Bose–Hubbard model on the plane of coupled ladders at fixed chemical potential: moment bootstrap

Each site of the infinite plane of coupled ladders (a square lattice whose horizontal bonds are, column by column, rungs and links) holds any number of bosons, n = b†b. A site has 2 leg bonds, 1 rung bond and 1 link bond.
H = −Σ_leg (b_i†b_j + h.c.) − ½ Σ_rung (b_i†b_j + h.c.) − ¼ Σ_link (b_i†b_j + h.c.) + 2 Σ n_i(n_i − 1) − Σ n_i.
Bound e, the lowest energy per site over all particle numbers.

Bounds and proved ranges are rounded outwards (lower ends down, upper ends up). Gaps come from the rounded bounds.

For a first lower bound, dropping (b_i − b_j)†(b_i − b_j) ≥ 0 from every bond leaves 2n(n − 1) − (15/4)n on each site. For n = 0, 1, 2, … this convex function starts 0, −15/4, −7/2, 3/4, so e ≥ −15/4.

Trial states give the upper bounds −2.467 from a mean-field product with ⟨n⟩ = 1.21 and |⟨b⟩| = 1.02; −2.517 from a product of clusters of 4 sites.

The bootstrap works with the moments of a large periodic lattice's ground state, which stays a ground state when averaged over the space group, complex conjugation and the global phase. Let 1 be a neighbour of site 0 across a leg bond, 2 be a neighbour across a rung bond and 3 be a neighbour across a link bond, and average over the choices. Then
e = −⟨n⟩ + 2⟨b†²b²⟩ − 2⟨b₀†b₁⟩ − ½⟨b₀†b₂⟩ − ¼⟨b₀†b₃⟩.
Minimizing this under constraints that the ground state obeys gives a lower bound. For any operators O, the matrix ⟨O†O′⟩ is positive (positivity), and ⟨[H, O]⟩ = 0 (stationarity). As no O can lower the energy, the matrix G(O, O′) = ½⟨O†[H, O′] + O′†[H, O]⟩ is positive too (stability). For example,
G(b, b) = ⟨n⟩ − 4⟨b†²b²⟩ + 2⟨b₀†b₁⟩ + ½⟨b₀†b₂⟩ + ¼⟨b₀†b₃⟩
G(b†, b†) = −1 + 7⟨n⟩ + 4⟨b†²b²⟩ − 2⟨b₀†b₁⟩ − ½⟨b₀†b₂⟩ − ¼⟨b₀†b₃⟩
G(n, n) = 2⟨b₀†b₁⟩ + ½⟨b₀†b₂⟩ + ¼⟨b₀†b₃⟩
G(b², b²) = −2⟨b†²b²⟩ − 8⟨b†³b³⟩ + 4⟨b₀†²b₀b₁⟩ + ⟨b₀†²b₀b₂⟩ + ½⟨b₀†²b₀b₃⟩
G(b†b², b†b²) = −3⟨b†²b²⟩ − 11⟨b†³b³⟩ − 4⟨b†⁴b⁴⟩ + 4⟨b₀†²b₀b₁⟩ + ⟨b₀†²b₀b₂⟩ + ½⟨b₀†²b₀b₃⟩ + 2⟨b₀†³b₀²b₁⟩ + ½⟨b₀†³b₀²b₂⟩ + ¼⟨b₀†³b₀²b₃⟩
G(b†², b†²) = 4 + 56⟨n⟩ + 50⟨b†²b²⟩ + 8⟨b†³b³⟩ − 8⟨b₀†b₁⟩ − 2⟨b₀†b₂⟩ − ⟨b₀†b₃⟩ − 4⟨b₀†²b₀b₁⟩ − ⟨b₀†²b₀b₂⟩ − ½⟨b₀†²b₀b₃⟩
G(b, b†b²) = −3⟨b†²b²⟩ − 4⟨b†³b³⟩ + 2⟨b₀†²b₀b₁⟩ + ½⟨b₀†²b₀b₂⟩ + ¼⟨b₀†²b₀b₃⟩

The first rung is positivity for the operators 1, b₀², b₀³, and b, b† and n on site 0 and its 4 neighbours. Later rungs add stationarity and stability, which grow with the moments in use, and these groups of operators with their adjoints (not counting any that the first rung has):
hops (8 operators): b_i†b_j, n_j on bonds at site 0
far (40 operators): b within three steps
two-step (28 operators): b_i†b_k for two-step paths that contain site 0
cubics (42 operators): b_i, n_i b_i, n_i b_j, b_i†b_j² on the hops' bonds
pairs (17 operators): b_i², b_i b_j there
quartics (25 operators): b_i†²b_i², b_i†²b_i b_j, n_i n_j there
integers: ⟨O†(n₀ − m)(n₀ − m − 1)O′⟩ is positive, for m = 0…3 and O of degree 2 or less
Each dual certificate is checked in interval arithmetic. Its residual is controlled by a priori bounds ⟨b†ᵏbᵏ⟩ ≤ 2.0, 1.9, 1.8, 2.2, … for k = 1, 2, …, which follow from G(bᵏ, bᵏ) ≥ 0.

Each row keeps the earlier constraints. Where there was a choice, the first column shows the gap that each candidate would leave, and the best was taken. Gaps to −2.517 are relative to the size of the best trial state's hopping energy, which is 2.91.
gap if added | added | moments | largest matrix | e ≥ | gap | seconds (other candidates excluded)
– | first rung | 17 | 6 | −4.133 | 56% | 0.04
– | stationarity and stability | 31 | 6 | −4.133 | 56% | 0.03
hops 13%, far 56%, two-step 29%, cubics 16%, pairs 56%, quartics 42%, integers 42% | hops | 165 | 14 | −2.887 | 13% | 0.09
far 13%, two-step 9.5%, cubics 8.4%, pairs 10%, quartics 7.6%, integers 13% | quartics | 379 | 39 | −2.738 | 7.6% | 0.3
far 7.6%, two-step 5.2%, cubics 6.9%, pairs 7.6%, integers 7.3% | two-step | 821 | 67 | −2.669 | 5.2% | 1
far 4.9%, cubics 4.7%, pairs 5.1%, integers 5.2% | cubics | 1274 | 67 | −2.655 | 4.7% | 5
far 3.6%, pairs 4.7%, integers 4.7% | far | 2023 | 67 | −2.622 | 3.6% | 16
pairs 3.6%, integers 3.6% | pairs | 2023 | 67 | −2.622 | 3.6% | 15
– | integers | 2055 | 67 | −2.622 | 3.6% | 22
The last rung has 244 stationarity equations. Its gap is 8.4%* without quartics, 7.2% without stability, 4.8% without cubics, 4.7% without two-step, 4.7% without far, 4.7% without hops, 3.7% without stationarity and still 3.6% without integers or without pairs. An asterisk means that the solver stalled short of the optimum, and the entry is the best that was certified with those constraints or some of them.

Some optimal moments of the first and last rungs follow. They are uncertified, and quantities at an optimum use their unrounded values. Extremizing a moment on the last rung, with the energy held below the best trial state's, proves a range for it. A dash marks a first-rung moment that isn't in e, or a range that wasn't calculated.
moment | first rung | last rung | proved range
⟨n⟩ | 1.44 | 1.23 | 1.12 to 1.33
⟨b†²b²⟩ | 0.63 | 0.79 | 0.59 to 0.95
⟨b₀†b₁⟩ | 1.44 | 1.09 | 0.95 to 1.17
⟨b₀†b₂⟩ | 1.438 | 1.054 | –
⟨b₀†b₃⟩ | 1.438 | 1.020 | –
⟨n₀n₁⟩ | – | 1.411 | –
⟨b†³b³⟩ | – | 0.238 | –
At the last optimum, G(b, b†b²)² ≤ G(b, b) G(b†b², b†b²) reads 0.659² ≤ 1.04 × 1.32. The density is strictly between 1 and 2, which excludes a Mott insulator of integer filling. In all, −2.622 ≤ e ≤ −2.517. Fitted to the last rung's moments, the operator A ≈ b₀ + 0.68n₀b₀ − 0.55 Σ_leg b_j − 0.24 Σ_rung b_j − 0.14 Σ_link b_j + 0.052n₀ Σ_leg b_j + 0.016n₀ Σ_rung b_j + 0.013n₀ Σ_link b_j − 0.11 Σ_leg n_j b_j − 0.043 Σ_rung n_j b_j − 0.048 Σ_link n_j b_j has ⟨A†A⟩ = 0.0026 before rounding, against 1.2 for its first term alone, so its square is a nearly tight constraint.

With stationarity, stability, hops, quartics and two-step added, at other chemical potentials:
coefficient of Σ n | e ≥ | trial state's e | ⟨n⟩
1 | −0.74 | −0.62 | 0.44 to 0.84
0 | −1.57 | −1.43 | 0.68 to 1.11
−2 | −4.05 | −3.87 | 1.22 to 1.65
−3 | −5.68 | −5.48 | 1.49 to 1.91